The Neumann gap of a polyomino of 26 squares

· A B C · · ·
· D E F G · ·
· H I J K · ·
L M N O P · ·
Q R S T U V W
X · Y · Z · ·

With ∂ψ/∂n = 0 on the boundary of these 26 unit squares, the continuum −∇² has λ₁ = 0. Bound λ₂. Where does the comparison with a graph lose?

Bounds are rounded outwards (lower ones down, upper ones up). Widths come from the printed bounds.

Let m be the mean of ψ on a square. Over adjacent pairs, Σ(m − m′)² ≤ ∫|∇ψ|², and the variance within the squares is at most ∫|∇ψ|²/π². Adding the variances between and within them gives 1/λ₂ ≤ 1/a + 1/π², where a is the gap of the squares' graph Laplacian.

Dropping AD, CF, DH, FJ, GK, HM, JO, KP, QR, RS, ST and TU leaves a tree. Join every pair of squares by its path. By Cauchy–Schwarz, 26/a is at most the largest total length of the paths through one link.

link | smaller side | sizes | each side's summed distances to it | total length
IN | ABCDEFGHIJK | 11, 15 | 20, 36 | 11×15 + 15×20 + 11×36 = 861
NO | OPTUVWZ | 7, 19 | 14, 46 | 7×19 + 19×14 + 7×46 = 721
EI | ABCDEFG | 7, 19 | 9, 55 | 7×19 + 19×9 + 7×55 = 689
OP | PUVWZ | 5, 21 | 8, 66 | 5×21 + 21×8 + 5×66 = 603
MN | LMQRX | 5, 21 | 7, 55 | 5×21 + 21×7 + 5×55 = 527
PU | UVWZ | 4, 22 | 4, 87 | 4×22 + 22×4 + 4×87 = 524
LM | LQX | 3, 23 | 3, 77 | 3×23 + 23×3 + 3×77 = 369
BE | ABC | 3, 23 | 2, 78 | 3×23 + 23×2 + 3×78 = 349
UV | VW | 2, 24 | 1, 110 | 2×24 + 24×1 + 2×110 = 292
LQ | QX | 2, 24 | 1, 100 | 2×24 + 24×1 + 2×100 = 272
EF | FG | 2, 24 | 1, 80 | 2×24 + 24×1 + 2×80 = 232
IJ | JK | 2, 24 | 1, 68 | 2×24 + 24×1 + 2×68 = 208
NS | SY | 2, 24 | 1, 64 | 2×24 + 24×1 + 2×64 = 200
VW | W | 1, 25 | 0, 134 | 25 + 134 = 159
QX | X | 1, 25 | 0, 124 | 25 + 124 = 149
UZ | Z | 1, 25 | 0, 112 | 25 + 112 = 137
FG | G | 1, 25 | 0, 104 | 25 + 104 = 129
AB | A | 1, 25 | 0, 102 | 25 + 102 = 127
BC | C | 1, 25 | 0, 102 | 25 + 102 = 127
JK | K | 1, 25 | 0, 92 | 25 + 92 = 117
SY | Y | 1, 25 | 0, 88 | 25 + 88 = 113
DE | D | 1, 25 | 0, 82 | 25 + 82 = 107
MR | R | 1, 25 | 0, 82 | 25 + 82 = 107
OT | T | 1, 25 | 0, 78 | 25 + 78 = 103
HI | H | 1, 25 | 0, 70 | 25 + 70 = 95

So a ≥ 26/861 and λ₂ ≥ 0.0301. The full Laplacian has the diagonal (2, 3, 2, 3, 4, 4, 2, 3, 4, 4, 3, 2, 4, 4, 4, 3, 3, 3, 4, 3, 4, 2, 1, 1, 1, 1). With 0.193 taken off it, the pivots are 1.81, 2.25, 1.36, 2.07, 2.37, 2.18, 1.35, 2.01, 2.12, 1.97, 0.698, 1.81, 1.48, −1.68, 12.0, 3.96, 2.19, 2.04, 3.32, 2.49, 3.16, 1.49, 0.136, 0.191, 0.469, 0.0085. Only N's is negative, so a > 0.193 and λ₂ ≥ 0.189. From above, try a bilinear ψ with these corner values:

 · −7 −7 −6 −5  ·  ·  ·
 · −7 −6 −5 −4 −2  ·  ·
 · −6 −5 −3 −1 −1  ·  ·
−7 −6 −4 −1  2  3  ·  ·
−7 −6 −3  1  6 12 20 23
−8 −7 −2  1 10 14 20 23
−8 −8  0 −1 14 13  ·  ·

Summed from A to Z, ∫|∇ψ|² = (4 + 12 + 12 + 12 + 28 + 52 + 34 + 16 + 52 + 76 + 76 + 6 + 40 + 88 + 154 + 352 + 12 + 100 + 76 + 334 + 208 + 304 + 54 + 4 + 22 + 52)/6 = 1090/3, ∫ψ² = (1642 + 1302 + 906 + 1302 + 826 + 406 + 160 + 1000 + 406 + 58 + 58 + 1524 + 832 + 154 + 220 + 1360 + 1770 + 778 + 58 + 892 + 4072 + 9952 + 16668 + 2164 + 16 + 5872)/36 = 27199/18 and ∫ψ = −9/4. Without its mean, ψ gives λ₂ ≤ 0.241. On triangles of diameter h, Crouzeix–Raviart elements with Liu's correction, and conforming linear ones, give these lower and upper bounds:

h | edges | lower | upper | width/upper | time
1 | 171 | 0.200 | 0.242 | 17% | 10 ms
1/2 | 654 | 0.212 | 0.229 | 7.4% | 20 ms
1/4 | 2556 | 0.2177 | 0.2239 | 2.8% | 40 ms
1/8 | 10104 | 0.2196 | 0.2220 | 1.1% | 0.4 s (also bounding λ₃ to λ₆)

Test each step on an accurate normalized trial state, of energy 0.2208 (uncertified). Its Σ(m − m′)² is 0.193, which is 87% of that energy. Its means carry 98.3% of the norm, and their Rayleigh quotient on the graph is 0.196, against a ≈ 0.194. The largest jumps in m are 0.18 at UV, 0.16 at TU, 0.13 at PU and 0.13 at ST.